Two protons and three neutrons in the 0f7/2 shell with a schematic force: bounds on the lowest I = 3/2, T = 1/2 level

Two protons and three neutrons occupy one j = 7/2 orbit, a finite basis of 16 states. In MeV,
H = −n₁ + n₂ − n₄ + 3 n₅ + 3 n₆ + 3 n₇,
where n_J counts the pairs of angular momentum J = 0, …, 7 (isospin 1 for even J, 0 for odd). Bound E, the lowest of the six levels with total spin I = 3/2 and isospin T = 1/2.

Bounds are rounded outwards (lower ones down, upper ones up), and the certificate's collected terms down. Gaps and percentages come from the printed numbers.

⟨H⟩ depends only on the mean n_J ≥ 0, so minimizing it under any conditions that every state obeys bounds E from below. There are 5·4/2 = 10 pairs, so E ≥ 10·(−1) = −10. Written as a sum over pairs, T² fixes Y = n₀ + n₂ + n₄ + n₆ at T(T + 1)/2 + 3·5·3/8 = 6. Likewise I² fixes X = 2 n₁ + 6 n₂ + 12 n₃ + 20 n₄ + 30 n₅ + 42 n₆ + 56 n₇ at I(I + 1) + 5·3·j(j + 1) = 15/4 + 945/4 = 240. These sum rules give −1.71, at n₁ = 52/27, n₄ = 6 and n₇ = 56/27.

The square of the rank-k multipole operator (k = 2, …, 7) can't be negative. Recoupled into pairs, it is G_k = 5 + 2 Σ R_k(J) n_J ≥ 0, with R_k(J) = −8(−1)^J{7/2 7/2 J; 7/2 7/2 k} (a 6j symbol). The isovector one (k ≥ 1) is G′_k = 15 + 2 (Σ_(J even) − 3 Σ_(J odd)) R_k(J) n_J ≥ 0. The SO(5) quasi-spin Casimir gives n₀ = [(5 − v)(17 − v)/4 + t(t + 1) − 3/4]/8 at seniority v and reduced isospin t. State counting allows (v, t) = (3, 3/2), (3, 1/2) and (5, 1/2), with n₀ = 5/4, 7/8 and 0, so n₀ ≤ 5/4.

Of these 14 inequalities the minimum violates three. Each step imposes the violated one that raises the bound most. Bounds come from the unrounded minima.
1. G₅ = 5 − (6006 n₀ + 286 n₁ − 3146 n₂ + 78 n₃ + 2678 n₄ − 2178 n₅ + 742 n₆ − 98 n₇)/3003 is −0.466 there. Imposing G₅ ≥ 0 gives E ≥ −0.99, at n₁ ≈ 1.865, n₂ ≈ 0.2364, n₄ ≈ 5.764 and n₇ ≈ 2.135. In its place, G′₂ (which was −4.2) would give −1.45 and G₆ (which was −0.27) would give −1.66.
2. G′₂ = 15 + (210 n₀ − 510 n₁ + 98 n₂ − 30 n₃ − 70 n₄ + 330 n₅ − 70 n₆ − 294 n₇)/105 is −3.66 there. Imposing G′₂ ≥ 0 gives E ≥ −0.82, at n₁ ≈ 1.15, n₂ ≈ 0.216, n₃ ≈ 0.883, n₄ ≈ 5.78 and n₇ ≈ 1.97. In its place, G₆ (which was −0.23) would give −0.96.
Now all 14 hold. For a certificate, subtract the conditions with rounded multipliers, collect terms, and give all 10 pairs the lowest coefficient:
H ≥ H − 1.49 G₅ − 0.0457 G′₂ + 0.243 (Y − 6) − 0.0688 (X − 240)
≥ 6.9185 + 3.1316 n₀ − 0.7738 n₁ − 0.7735 n₂ − 0.7739 n₃ − 0.7738 n₄ − 0.2883 n₅ + 0.7520 n₆ − 0.7735 n₇
≥ 6.9185 − 10·0.7739 ≥ −0.83. The unrounded certificate, which isn't printed, proves the stronger −0.82.
Leaving out one group at a time, the linear program falls to −1.45 without the odd-rank G_k and to −0.96 without the G′_k, and can spare seniority or the even-rank G_k.

Trial states in this sector bound E from above. One of greatest G₂, with n_J ≈ 0.73, 0.78, 2.29, 0.56, 1.60, 0.81, 1.38, 1.85, gives E ≤ 12.03. The best I = 3/2, T = 1/2 vector in 128 determinants (40 ms), with n_J ≈ 0.004, 0.73, 0.80, 1.28, 3.79, 1.09, 1.41, 0.91, gives E ≤ 6.51. The best vector's excess of 7.34 MeV over −0.83 comes from the certificate's terms (multiplier times value in the unrounded state), led by 1.49·2.82 for G₅ (57%), 1.5259·1.41 for n₆ (29%), 0.4856·1.09 for n₅ (7%) and 0.0457·9.28 for G′₂ (6%). The other 1% is rounding and smaller terms.

For O of the form a†a†a† (T1) or a†a†a (T2), the three-body terms of O†O + OO† ≥ 0 cancel, which leaves 37 matrix conditions on the n_J, of size ≤ 8. Step 2 violates eight, above all T2 at rank 7/2 and isospin 1/2. That one implies −49 n₀ − 59 n₁ + 97 n₂ + 10 n₃ − 22 n₄ + 122 n₅ + 21 n₆ + 2 n₇ ≥ 0, where step 2 has −161, and this cut alone gives 0.52. With all 37, a minimum (uncertified) has n_J ≈ 0.00, 0.53, 0.71, 1.11, 5.29, 0.65, 0.00, 1.72.
conditions | E ≥ | gap | time
sum rules | −1.71 | 88% | <1 ms
linear program | −0.82 | 79% | <1 ms
+ T1 | −0.82 | 79% | 10 ms
+ T2 | 1.98 | 49% | 30 ms
Gaps to the upper bound are shares of the 9.32 MeV of binding below 15.83, the mean energy of all T = 1/2 states. So 1.98 ≤ E ≤ 6.51 MeV, with the lower bound from the T2 row, whose own certificate isn't printed.

Nearby spins have these numbers of levels, two lower bounds and upper bound.
I | levels | linear program | + T1, T2 | E ≤
1/2 | 3 | −1.03 | 1.80 | 7.19
3/2 | 6 | −0.82 | 1.98 | 6.51
5/2 | 8 | −0.48 | 2.31 | 4.74
7/2 | 10 | 0.00 | 2.79 | 7.15
9/2 | 10 | 0.62 | 3.43 | 5.64
11/2 | 10 | 1.38 | 4.24 | 7.19
13/2 | 9 | 2.27 | 5.55 | 9.41
15/2 | 8 | 3.36 | 7.22 | 10.29
The lowest T = 1/2 level lies at or below 4.74. Run on all 14 possible spins, listed or not, the linear program leaves I ≤ 15/2 for it, the least bound among the rest being 5.33 at I = 17/2. Adding T1 and T2 leaves I ≤ 11/2, the least bound among the rest being 5.33 at I = 17/2, where only the linear program was run.